Choosing N-representability conditions beyond P, Q and G: 12 electrons in 9 orbitals of 1,3,5-triazine

1,3,5-triazine (C₃H₃N₃, SMILES c1ncncn1, with its heavy atoms numbered from the left). Bond lengths in Å: C1–N2, N2–C3, C3–N4, C5–N6, C1–N6 1.32. We keep 12 electrons in 9 localized RHF/6-31G orbitals, and freeze the other 30. Filled in the mean field: 1 = σ(C1–N6), 2 = sp(N2), 3 = sp(N4), 4 = sp(N6), 5 = π(C1–N2–C3), 6 = π(C1–N6–C5). Empty: 7 = π*(N2–C1–N6), 8 = π*(N2–C3–N4), 9 = σ*(C1–N6).

H = Σ h_pq E_pq + ½ Σ (pq|rs)(E_pq E_rs − δ_qr E_ps), where E_pq = a_p†a_q + b_p†b_q, and a and b annihilate up and down electrons. Our bounds are for this finite model, defined by these rounded integrals, with h_pq = h_qp, (pq|rs) = (qp|rs) = (rs|pq) and all others zero. Repulsion integrals under 15 were replaced by their mean field. All energies are in millihartree.
h11 = −5313, h22 = −3889, h33 = −3280, h44 = −4399, h55 = −3851, h66 = −4198, h77 = −3892, h88 = −3198, h99 = −4010, h12 = 54, h13 = 6, h14 = −137, h19 = 267, h23 = −25, h24 = −25, h29 = 81, h34 = −25, h49 = 99, h56 = −113, h57 = 37, h58 = −233, h67 = −161, h68 = 251, h78 = 45
(11|11) = 803, (11|22) = 251, (11|33) = 194, (11|44) = 522, (11|55) = 303, (11|66) = 501, (11|77) = 483, (11|88) = 239, (11|99) = 716, (22|22) = 754, (22|33) = 181, (22|44) = 182, (22|55) = 480, (22|66) = 213, (22|77) = 362, (22|88) = 362, (22|99) = 273, (33|33) = 754, (33|44) = 181, (33|55) = 213, (33|66) = 213, (33|77) = 197, (33|88) = 362, (33|99) = 189, (44|44) = 754, (44|55) = 213, (44|66) = 480, (44|77) = 362, (44|88) = 197, (44|99) = 518, (55|55) = 460, (55|66) = 257, (55|77) = 379, (55|88) = 379, (55|99) = 314, (66|66) = 460, (66|77) = 379, (66|88) = 234, (66|99) = 478, (77|77) = 479, (77|88) = 280, (77|99) = 492, (88|88) = 479, (88|99) = 240, (99|99) = 694
(14|14) = 31, (16|16) = 48, (17|17) = 21, (19|19) = 168, (25|25) = 38, (27|27) = 19, (28|28) = 19, (38|38) = 19, (46|46) = 38, (47|47) = 19, (49|49) = 33, (56|56) = 19, (57|57) = 80, (58|58) = 80, (67|67) = 80, (68|68) = 18, (69|69) = 21, (78|78) = 32, (79|79) = 33
(11|19) = −47, (11|29) = −38, (11|49) = −44, (11|56) = 46, (11|57) = −78, (11|58) = 23, (11|67) = 22, (11|68) = −51, (11|78) = −21, (22|19) = 37, (22|29) = 58, (22|57) = 115, (22|58) = 115, (22|67) = −41, (22|78) = 93, (33|56) = −19, (33|58) = −41, (33|78) = −38, (44|14) = 38, (44|19) = −134, (44|29) = −29, (44|57) = −41, (44|67) = 115, (44|68) = −62, (44|78) = −38, (55|19) = 44, (55|29) = 20, (55|49) = −16, (55|57) = 64, (55|58) = 64, (55|67) = −45, (55|68) = 16, (55|78) = 61, (66|19) = −67, (66|29) = −23, (66|57) = −45, (66|67) = 64, (66|68) = −44, (66|78) = −27, (77|19) = 39, (77|49) = −24, (77|56) = 44, (77|57) = −37, (77|58) = 58, (77|67) = −37, (77|68) = −21, (77|78) = 19, (88|29) = 15, (88|56) = −22, (88|57) = 58, (88|58) = −37, (88|68) = 39, (88|78) = 19, (99|19) = −33, (99|29) = −33, (99|49) = −34, (99|56) = 46, (99|57) = −76, (99|58) = 30, (99|67) = 15, (99|68) = −46, (99|78) = −16
(14|19) = −21, (14|49) = −20, (16|46) = 18, (16|47) = 16, (16|79) = −33, (17|69) = −18, (19|56) = 22, (19|57) = −20, (19|67) = −88, (19|68) = 22, (19|78) = 20, (25|27) = 25, (25|28) = 25, (27|28) = 18, (29|57) = 20, (46|47) = 25, (56|57) = −22, (56|58) = 15, (56|67) = −22, (57|58) = 28, (57|67) = 15, (57|78) = 34, (58|68) = −15, (58|78) = 34, (67|68) = −20, (67|78) = −20

How cheaply can we bound the energy E of the lowest singlet to within 1.5? The variational 2-RDM (two-electron reduced density matrix) lower bound, or bootstrap, is a semidefinite program. Its unknowns are the one- and two-body moments (expectation values), and it minimizes ⟨H⟩ under conditions that the true state meets. The moments that it finds, the minimizer, need not be those of any state. They can be taken real, and averaged over spin rotations and the changes of orbitals' signs that leave H unchanged. We start with the sum rules ⟨N⟩ = 12, ⟨E_pq N⟩ = 12⟨E_pq⟩ and ⟨S²⟩ = 0, and with ⟨O†O⟩ ≥ 0 for every O that removes two electrons (the P condition), adds two (Q) or moves one (G). At each step we try further conditions, going on to larger ones, up to a limit, if none gains much. We shortlist them by their results, and from that list keep the cheapest that meets the target, or else the cheapest that gains at least half as much as the best.

For orbital 1, say, α1 = a1†a1, β1 = b1†b1, α1′ = 1 − α1, n1 = E11, m1 = 2 − n1, S1 is its spin, and z1, s1 and d1 project on zero, single and double occupation. A configuration lists the number of electrons in each orbital. The upper bound comes from a truncated configuration-interaction (CI) trial state, here multireference CISD (up to two electrons moved from 222222000 or 222202020), at −28736.82. Its main configurations, with their weights rounded down, are 222222000 96.2%, 222202020 0.63%, 122221101 0.57%, 222220200 0.55%, 222202200 0.41%, 022222002 0.35%. We build several such states with the help of full CI, which is affordable here, and pick one with a small error. Full CI also guides the search, by showing how much is left to gain. Numbers are computed in floating point unless they are called proved. Proved bounds are rounded outwards. Unproved energies and gains can be off by 1 in their last digit, as we round them so that they add up. Working uses the printed numbers, an expectation value given without working uses the unrounded moments, and a 0 may be a small number rounded.

Step 1. P, Q and G give −28746.03, which leaves a gap of 9.21. We show a few of the moments, rounded, in units of 10⁻⁴. We mostly pick ones that differ a lot from the trial state's, or that a test below depends on.
moment | meaning | trial state | minimizer
d9 | σ*(C1–N6) doubly occupied | 39 | 57
z5 | π(C1–N2–C3) empty | 126 | 171
n7n8 | electrons in π*(N2–C1–N6) times electrons in π*(N2–C3–N4) | 46 | 358
n8n9 | electrons in π*(N2–C3–N4) times electrons in σ*(C1–N6) | 7 | 245
S6·S9 | spin correlation of π(C1–N6–C5) and σ*(C1–N6) | 13 | 27
E85n7 | an electron from π(C1–N2–C3) to π*(N2–C3–N4), times electrons in π*(N2–C1–N6) | −9 | −82
E71E96 | electrons from σ(C1–N6) to π*(N2–C1–N6) and from π(C1–N6–C5) to σ*(C1–N6) | −318 | −9
Against the trial state, the minimizer changes the terms of H that move no electrons by +15.3. Among the others, it saves most on moving two electrons from σ(C1–N6) and π(C1–N6–C5) to π*(N2–C1–N6) and σ*(C1–N6) (−3.2), then a pair from π(C1–N2–C3) to π*(N2–C1–N6) (−3.1), then two electrons from sp(N2) and π(C1–N2–C3) to π*(N2–C1–N6) and σ*(C1–N6) (−3.0).
With K = n7 + n8 + n9 electrons excited, ⟨K(K − 1)⟩/⟨K⟩ would be 1 for double excitations alone. It is 0.98 in the trial state and 2.27 in the minimizer, whose excitations come in larger bunches.

Erdahl's T2 condition is ⟨O†O + OO†⟩ ≥ 0 for any sum O of products of a creator followed by two annihilators. The three-body terms cancel. The negative eigenvalues of the whole T2 matrix, over spin orbitals, add up to −10676 in those units, with most weight on products of the orbitals 7†58 (2%), 1†29 (2%), 9†58 (2%) and 5†57 (2%).

To find the numbered tests, we scan thousands of simple inequalities at the minimizer, and pick a few that it breaks, favouring short ones with a large estimated gain.

(1) The spin of π(C1–N6–C5) can couple to σ*(C1–N6) only while that holds one electron, and S6·S9 is −¾ in a singlet and ¼ in a triplet. So S6·S9 ≤ ¼ s9.
⟨¼ s9 − S6·S9⟩ = ¼(64) − 27 = −11, which is impossible. The trial state gives 5. Mixing in 11/16 ≈ 69% of the trial state would repair it, so alone it can close at most that much of the gap.

(2) This tests the amplitude for moving an electron from π(C1–N2–C3) to π*(N2–C3–N4) with the T2 operators u = b5†a5a7, v = b7†a5a7 and w = b8†a5a7, writing (u,v) for ⟨u†v + vu†⟩.
(u,u) = ⟨α5β5′α7 + α5′β5α7′⟩ = ⟨½ m5 − z5 + ⅔ S5·S7⟩ = ½(362) − 171 + ⅔(−9) = 4
(v,v) = ⟨α5α7β7′ + α5′α7′β7⟩ = ⟨½ n7 − d7 + ⅔ S5·S7⟩ = ½(470) − 177 + ⅔(−9) = 52
(w,w) = ⟨α5α7β8′ + α5′α7′β8⟩ = ⟨½ n7 − ¼ m5n7 + ¼ m5n8 − ¼ n7n8 + ⅓ S5·S7 + ⅓ S5·S8 + ⅓ S7·S8⟩ = ½(470) − ¼(487) + ¼(527) − ¼(358) + ⅓(−9) + ⅓(−7) + ⅓(−18) ≈ 144
(u,v) = ⟨b7†b5α5′ − b7†b5α7⟩ = ⟨−½ E75n7 + ½ E75m5⟩ = −½(47) + ½(14) = −16.5
(u,w) = ⟨b8†b5α5′ − b8†b5α7⟩ = ⟨½ E85m5 − ⅓ E85n7 − ⅙ E75E87⟩ = ½(44) − ⅓(−82) − ⅙(12) ≈ 47
(v,w) = ⟨b8†b7α5′ − b8†b7α7⟩ = ⟨−½ n7E87 + ⅓ E87m5 − ⅙ E85E57⟩ = −½(−12) + ⅓(118) − ⅙(45) ≈ 38
For O = 3u + v − w, (O,O) = 9(4) + 52 + 144 + 6(−16.5) − 6(47) − 2(38) = −225, which is impossible. The trial state gives 149.

T2′ extends T2 by letting each of its two squares add its own single annihilators, on any of the same orbitals, to O. Braces limit O to some orbitals. We can ask that a few orbitals have a positive reduced density matrix, with only the electron numbers and spins that the other orbitals can complete. Its higher moments are new unknowns, shared with any other condition on those orbitals.
A condition's cost is its number of Lagrange multipliers: one for an equation or inequality, and r(r + 1)/2 for each spin block with r rows, which makes 10044 for P, Q and G. Its least eigenvalue is that of its matrix at the current minimizer, in the moments' units, with a row for each distinct product of operators. Its gain is the rise in the bound when we add it and solve again. A density matrix has a row for each allowed state. Higher moments are chosen to make the least eigenvalue as large as possible, even where kept conditions share them.
To search for good orbitals for a type of condition, we estimate the gains of many choices, solve with up to three of the most promising, and list the best. Other candidates may just take the orbitals of a numbered test. In all we solve with 7 conditions, and list 5.
condition | cost | least eigenvalue | gain
(1) alone | 1 | – | 0.04
density matrix of {6,9} | 15 | −5.5 | 0.04
T2 on {5,7,8} | 423 | −47 | 0.66
T2′ on {5,7,8} | 606 | −55 | 1.02
density matrices of {5,6,7,8} and {5,7,8,9} | 1804 | −2.1 | 3.16
We keep the density matrices of {5,6,7,8} and {5,7,8,9}, and the gap falls to 6.05.

Step 2.
moment | meaning | trial state | minimizer
d9 | σ*(C1–N6) doubly occupied | 39 | 56
z1 | σ(C1–N6) empty | 37 | 49
m6n9 | holes in π(C1–N6–C5) times electrons in σ*(C1–N6) | 68 | 142
n8n9 | electrons in π*(N2–C3–N4) times electrons in σ*(C1–N6) | 7 | 146
E71E96 | electrons from σ(C1–N6) to π*(N2–C1–N6) and from π(C1–N6–C5) to σ*(C1–N6) | −318 | −128
⟨K(K − 1)⟩/⟨K⟩ is 1.59, against 0.98 in the trial state.

T1 is like T2, but for products of three annihilators. The negative eigenvalues of T1 add up to −787, led by 169 (12%), 179 (8%), 258 (6%) and 278 (5%). Those of T2 add up to −4794, led by 1†29 (2%), 8†19 (2%), 7†69 (2%) and 9†78 (2%).

(3) W = S1·S9 − S6·S9 vanishes unless σ*(C1–N6) has an unpaired electron. If only orbital 1 has one too, W ≥ −¾, and if only 6 has, W ≥ −¼. If both have, W is 0 in the quartet and ±½√3 in the doublets. So, rounding down, W ≥ −⅞ s9.
⟨⅞ s9 + S1·S9 − S6·S9⟩ = ⅞(63) + (−45) − 24 ≈ −13.9, which is impossible. The trial state gives 5.5.

(4) The spin of σ(C1–N6) can't pair fully with π(C1–N6–C5) and σ*(C1–N6) at once. They have spin j ≤ 1, and its product with a spin ½ is at least −(j + 1)/2. So S1·(S6 + S9) ≥ −s1.
⟨s1 + S1·S6 + S1·S9⟩ = 62 + (−28) + (−45) = −11, which is impossible. The trial state gives 4.6. So alone it can close at most 11/15.6 ≈ 71% of the gap.

(5) An odd number of electrons in σ(C1–N6), sp(N6), π(C1–N6–C5) and σ*(C1–N6) leaves a net spin. With Y = m1 + m4 + m6 − n9 − 1 and T = S1 + S4 + S6 + S9, Y + 2Tz is odd, so its square is at least 1, and averaging over rotations gives 3Y² + 4T² ≥ 3.
⟨Y²⟩ = ⟨1 − m1 − m4 − m6 + 3 n9 + 2 z1 + 2 z4 + 2 z6 + 2 d9 + 2 m1m4 + 2 m1m6 − 2 m1n9 + 2 m4m6 − 2 m4n9 − 2 m6n9⟩ = 10000 − 160 − 22 − 339 + 3(175) + 2(49) + 2(10) + 2(110) + 2(56) + 2(14) + 2(85) − 2(254) + 2(6) − 2(34) − 2(142) = 9804
⟨T²⟩ = ⟨¾ s1 + ¾ s4 + ¾ s6 + ¾ s9 + 2 S1·S4 + 2 S1·S6 + 2 S1·S9 + 2 S4·S6 + 2 S4·S9 + 2 S6·S9⟩ = ¾(62) + ¾(3) + ¾(119) + ¾(63) + 2(0) + 2(−28) + 2(−45) + 2(0) + 2(−2) + 2(24) ≈ 83
⟨3Y² + 4T² − 3⟩ = 3(9804) + 4(83) − 30000 = −256, which is impossible. The trial state gives 52. So alone it can close at most 256/308 ≈ 83% of the gap.

Three sets in braces give the orbitals for each of O's three factors. Doublet or quartet limits O to that spin.
We solve with 14 conditions, and list 11.
condition | cost | least eigenvalue | gain
(5) alone | 1 | – | 0.20
(4) alone | 1 | – | 0.08
density matrix of {1,6,9} | 105 | −1.2 | 0.34
T1 on {1,4,6,9} | 220 | −17 | 0.18
density matrices of {1,6,9}, {1,8,9}, {2,6,9} and {6,7,9} | 420 | −1.4 | 0.49
T2 on {1,6,9} | 423 | −13 | 0.21
(3) for every choice of orbitals | 504 | – | 0.10
T2′ on {5,7,8} | 606 | 2.6 | 0.00
density matrix of {1,4,6,9} | 902 | −0.44 | 0.77
T1 on {1,2,5,6,7,9} | 2695 | −20 | 0.65
quartet T2 on {1,2,5,6,7,8,9}†{1,6,7,8,9}{2,6,7,8,9} | 5565 | −22 | 1.38
The last addition has cut the gain of T2′ on {5,7,8} from 1.02 to 0.00. We keep the density matrix of {1,4,6,9}, and the gap falls to 5.28.

Step 3.
moment | meaning | trial state | minimizer
n7 | electrons in π*(N2–C1–N6) | 345 | 435
m1m2 | holes in σ(C1–N6) times holes in sp(N2) | 0 | 78
m2n9 | holes in sp(N2) times electrons in σ*(C1–N6) | 5 | 95
n8n9 | electrons in π*(N2–C3–N4) times electrons in σ*(C1–N6) | 7 | 138
E92E75 | electrons from sp(N2) to σ*(C1–N6) and from π(C1–N2–C3) to π*(N2–C1–N6) | −390 | −964
⟨K(K − 1)⟩/⟨K⟩ is 1.55, against 0.98 in the trial state.

The negative eigenvalues of T1 add up to −633, led by 179 (14%), 258 (8%), 279 (7%) and 299 (6%). Those of T2 add up to −3819, led by 1†29 (4%), 9†58 (2%), 9†79 (2%) and 9†19 (2%).

(6) This tests the amplitude for moving a pair from σ(C1–N6) to σ*(C1–N6) with the T2 operators u = b1†a2a9, v = b2†a1a9 and w = b9†a1a2.
(u,u) = ⟨β1′α2α9 + β1α2′α9′⟩ = ⟨½ m2 − ¼ m1m2 + ¼ m1n9 − ¼ m2n9 + ⅓ S1·S2 + ⅓ S1·S9 + ⅓ S2·S9⟩ = 27
(v,v) = ⟨α1β2′α9 + α1′β2α9′⟩ = ⟨½ m1 − ¼ m1m2 − ¼ m1n9 + ¼ m2n9 + ⅓ S1·S2 + ⅓ S1·S9 + ⅓ S2·S9⟩ = 4
(w,w) = ⟨α1α2β9′ + α1′α2′β9⟩ = ⟨1 − ½ m1 − ½ m2 − ½ n9 + ¼ m1m2 + ¼ m1n9 + ¼ m2n9 + ⅓ S1·S2 + ⅓ S1·S9 + ⅓ S2·S9⟩ = 9889
(u,v) = ⟨−a2†b2†b1a1⟩ = ⟨−½ E21²⟩ = −2
(u,w) = ⟨a9†b9†b1a1⟩ = ⟨½ E91²⟩ = −643
(v,w) = ⟨−a9†b9†b2a2⟩ = ⟨−½ E92²⟩ = −22
For O = 15u + 3v + w, (O,O) = 225(27) + 9(4) + 9889 + 90(−2) + 30(−643) + 6(−22) = −3602, which is impossible. The trial state gives 2437.

We solve with 7 conditions, and list 5.
condition | cost | least eigenvalue | gain
T2 on {1,2,9} | 423 | −15 | 0.11
T2 on {1,6,7,9} | 2380 | −12 | 0.26
T1 on {1,2,5,6,7,9} | 2695 | −17 | 0.51
doublet T1 on {5,7,8}{1,2,5,6,7}{1,2,7,8,9} | 3570 | −22 | 0.90
quartet T2 on {1,2,5,6,7,8,9}†{1,6,7,8,9}{2,6,7,8,9} | 5565 | −19 | 0.94
We keep T1 on {1,2,5,6,7,9}, and the gap falls to 4.77.

Step 4. The unit is now 10⁻⁵.
moment | meaning | trial state | minimizer
n7 | electrons in π*(N2–C1–N6) | 3448 | 4301
z2 | sp(N2) empty | 79 | 166
n8n9 | electrons in π*(N2–C3–N4) times electrons in σ*(C1–N6) | 72 | 1130
S3·S9 | spin correlation of sp(N4) and σ*(C1–N6) | 0 | 25
E92E75 | electrons from sp(N2) to σ*(C1–N6) and from π(C1–N2–C3) to π*(N2–C1–N6) | −3898 | −8854
Against the trial state, the minimizer changes the terms of H that move no electrons by +11.1. Among the others, it saves most on moving two electrons from sp(N2) and π(C1–N2–C3) to π*(N2–C1–N6) and σ*(C1–N6) (−2.0), then a pair from π(C1–N6–C5) to π*(N2–C1–N6) (−1.6), then two electrons from σ(C1–N6) and π(C1–N6–C5) to π*(N2–C1–N6) and σ*(C1–N6) (−1.4).
⟨K(K − 1)⟩/⟨K⟩ is 1.45, against 0.98 in the trial state.

The negative eigenvalues of T1 add up to −4468, led by 258 (12%), 179 (11%), 288 (6%) and 578 (6%). Those of T2 add up to −28618, led by 9†58 (2%), 9†79 (2%), 9†19 (2%) and 5†28 (2%).

(7) The spin of σ*(C1–N6) can couple to sp(N4) only while that holds one electron. So S3·S9 ≤ ¼ s3.
⟨¼ s3 − S3·S9⟩ = ¼(22) − 25 = −19.5, which is impossible. The trial state gives 0.1.

(8) This tests the amplitude for moving two electrons from σ(C1–N6) and π*(N2–C1–N6) to π(C1–N6–C5) and σ*(C1–N6) with the T2 operators u = b2†a2a9, v = b1†a1a9, w = b4†a4a9 and x = b6†a1a7.
(u,u) = ⟨α2β2′α9 + α2′β2α9′⟩ = ⟨½ m2 − z2 + ⅔ S2·S9⟩ = −10, which is already impossible
(v,v) = ⟨α1β1′α9 + α1′β1α9′⟩ = ⟨½ m1 − z1 + ⅔ S1·S9⟩ = 53
(w,w) = ⟨α4β4′α9 + α4′β4α9′⟩ = ⟨½ m4 − z4 + ⅔ S4·S9⟩ = 15
(x,x) = ⟨α1β6′α7 + α1′β6α7′⟩ = ⟨½ m1 − ¼ m1m6 − ¼ m1n7 + ¼ m6n7 + ⅓ S1·S6 + ⅓ S1·S7 + ⅓ S6·S7⟩ = 1222
(u,v) = ⟨−a1†b2†b1a2⟩ = ⟨⅔ S1·S2⟩ = 45
(u,w) = ⟨−a2†b4†b2a4⟩ = ⟨⅔ S2·S4⟩ = 12
(u,x) = 0
(v,w) = ⟨−a1†b4†b1a4⟩ = ⟨⅔ S1·S4⟩ = −8
(v,x) = ⟨−a9†b6†b1a7⟩ = ⟨−⅓ E61E97 − ⅙ E91E67⟩ = −243
(w,x) = 0
For O = 6u − 5v − 2w − x, (O,O) = 36(−10) + 25(53) + 4(15) + 1222 − 60(45) − 24(12) − 12(0) + 20(−8) + 10(−243) + 4(0) = −3331, which is impossible. The trial state gives 211.

We solve with 12 conditions, and list 9.
condition | cost | least eigenvalue | gain
(7) alone | 1 | – | 0.02
(8) alone | 1 | – | 0.03
density matrices of {1,2,9}, {2,3,9}, {3,4,9} and {3,5,9} | 420 | −4.3 | 0.04
T1 on {2,5,7,8,9} | 875 | −111 | 0.21
doublet T1 on {1,2,7,8}{5,6,7,8}{2,5,6,7,8,9} | 4095 | −168 | 0.61
quartet T2 on {1,2,5,6,7,8,9}†{1,6,7,8,9}{2,6,7,8,9} | 5565 | −126 | 0.56
T1 on {1,2,5,6,7,8,9} | 6958 | −174 | 0.76
quartet T2 on {1,2,5,6,7,8,9} | 10878 | −158 | 1.06
doublet T1 on {1,2,4,6,7,9}{1,2,4,5,7,8,9}{2,4,5,6,7,8,9} | 13861 | −179 | 1.06
We keep doublet T1 on {1,2,7,8}{5,6,7,8}{2,5,6,7,8,9}, and the gap falls to 4.16.

Step 5. The unit is now 10⁻⁴.
moment | meaning | trial state | minimizer
d9 | σ*(C1–N6) doubly occupied | 39 | 49
n7 | electrons in π*(N2–C1–N6) | 345 | 425
z3 | sp(N4) empty | 2 | 6
n8n9 | electrons in π*(N2–C3–N4) times electrons in σ*(C1–N6) | 7 | 93
E76² | a pair from π(C1–N6–C5) to π*(N2–C1–N6) | −1478 | −1663
⟨K(K − 1)⟩/⟨K⟩ is 1.41, against 0.98 in the trial state.

The negative eigenvalues of T1 add up to −180, led by 179 (13%), 299 (7%), 288 (5%) and 679 (5%). Those of T2 add up to −1986, led by 9†79 (2%), 7†19 (2%), 9†19 (2%) and 1†29 (2%).

(9) This tests the amplitude for moving two electrons from σ(C1–N6) and π*(N2–C1–N6) to π(C1–N6–C5) and σ*(C1–N6) with the T2 operators u = b9†a1a9, v = b2†a1a2, w = b7†a6a9 and x = b9†a4a9.
(u,u) = ⟨α1α9β9′ + α1′α9′β9⟩ = ⟨½ n9 − d9 + ⅔ S1·S9⟩ = 6
(v,v) = ⟨α1α2β2′ + α1′α2′β2⟩ = ⟨½ m2 − z2 + ⅔ S1·S2⟩ = 12
(w,w) = ⟨α6β7′α9 + α6′β7α9′⟩ = ⟨½ n9 + ¼ m6n7 − ¼ m6n9 − ¼ n7n9 + ⅓ S6·S7 + ⅓ S6·S9 + ⅓ S7·S9⟩ = 121
(x,x) = ⟨α4α9β9′ + α4′α9′β9⟩ = ⟨½ n9 − d9 + ⅔ S4·S9⟩ = 36
(u,v) = ⟨−a2†b9†b2a9⟩ = ⟨⅔ S2·S9⟩ = −9
(u,w) = ⟨−a6†b9†b7a1⟩ = ⟨−⅓ E61E97 − ⅙ E91E67⟩ = −22
(u,x) = ⟨a4†a1α9 − a4†a1β9⟩ = ⟨−⅙ E41n9 − ⅓ E91E49⟩ = 4
(v,w) = 0
(v,x) = 0
(w,x) = ⟨−a6†b9†b7a4⟩ = ⟨−⅓ E64E97 − ⅙ E94E67⟩ = 2
For O = 5u + 3v + w − x, (O,O) = 25(6) + 9(12) + 121 + 36 + 30(−9) + 10(−22) − 10(4) + 6(0) − 6(0) − 2(2) = −119, which is impossible. The trial state gives 36. So alone it can close at most 119/155 ≈ 77% of the gap.

(10) W = S3·S5 − 3 S3·S9 vanishes unless sp(N4) has an unpaired electron. If only orbital 5 has one too, W ≥ −¾, and if only 9 has, W ≥ −¾. If both have, W is −½ in the quartet and ½ ± ½√13 in the doublets. So, rounding down, W ≥ −(11/8) s3.
⟨(11/8) s3 + S3·S5 − 3 S3·S9⟩ = (11/8)(3) + (−2) − 3(4) ≈ −9.9, which is impossible. The trial state gives 0.

We solve with 13 conditions, and list 10.
condition | cost | least eigenvalue | gain
(10) alone | 1 | – | 0.02
(9) alone | 1 | – | 0.06
density matrices of {1,3,9}, {2,3,9}, {3,4,9} and {3,5,9} | 420 | −0.39 | 0.03
(10) for every choice of orbitals | 504 | – | 0.02
density matrix of {1,6,7,9} | 902 | −0.21 | 0.42
doublet T1 on {1,5,9}{5,7,8,9}{1,2,4,6,7} | 4005 | −3.8 | 0.03
T1 on {1,4,5,6,7,8,9} | 6958 | −5.9 | 0.11
quartet T2 on {1,2,5,6,7,8,9}†{1,4,5,6,7,8,9}{2,4,5,6,7,8,9} | 19306 | −12 | 0.78
all of T1 | 32490 | −10 | 0.69
T2′ on {1,2,5,6,7,8,9}†{5,6,7,8,9}{1,2,5,6,7,9} | 61873 | −23 | 1.75
We keep T2′ on {1,2,5,6,7,8,9}†{5,6,7,8,9}{1,2,5,6,7,9}, and the gap falls to 2.41.

In one more step we solve with 3 conditions, but the one that we would keep narrows the gap by only 4%. We stop without it.

These five additions cost 71369, and fall short of the target. Leaving out each addition in turn would lose 0.04, 0.14, 0.00, 0.00 and 1.75. For comparison, P, Q and G would leave 4.39 with all of T1 at a cost of 32490, or 1.40 with all of T2′ at a cost of 332028.

For the conditions that we kept, the Lagrange multipliers write H as a constant plus terms with nonnegative expectation values (a sum-of-squares certificate, too long to print). Rounding them and the trial state, checking in exact arithmetic and rounding the result outwards proves −28739.24 ≤ E ≤ −28736.82.
Evaluating the certificate in the trial state shows where the remaining gap is, rounded so as to add up: 0.10 in P, 0.30 in Q, 0.72 in G, 0.07 in the density matrices of {5,6,7,8} and {5,7,8,9}, 0.12 in the density matrix of {1,4,6,9} and 1.10 in T2′ on {1,2,5,6,7,8,9}†{5,6,7,8,9}{1,2,5,6,7,9}. The other conditions have under 0.01 each. Full CI gives −28737.98, so 1.16 of the gap is the trial state's own error.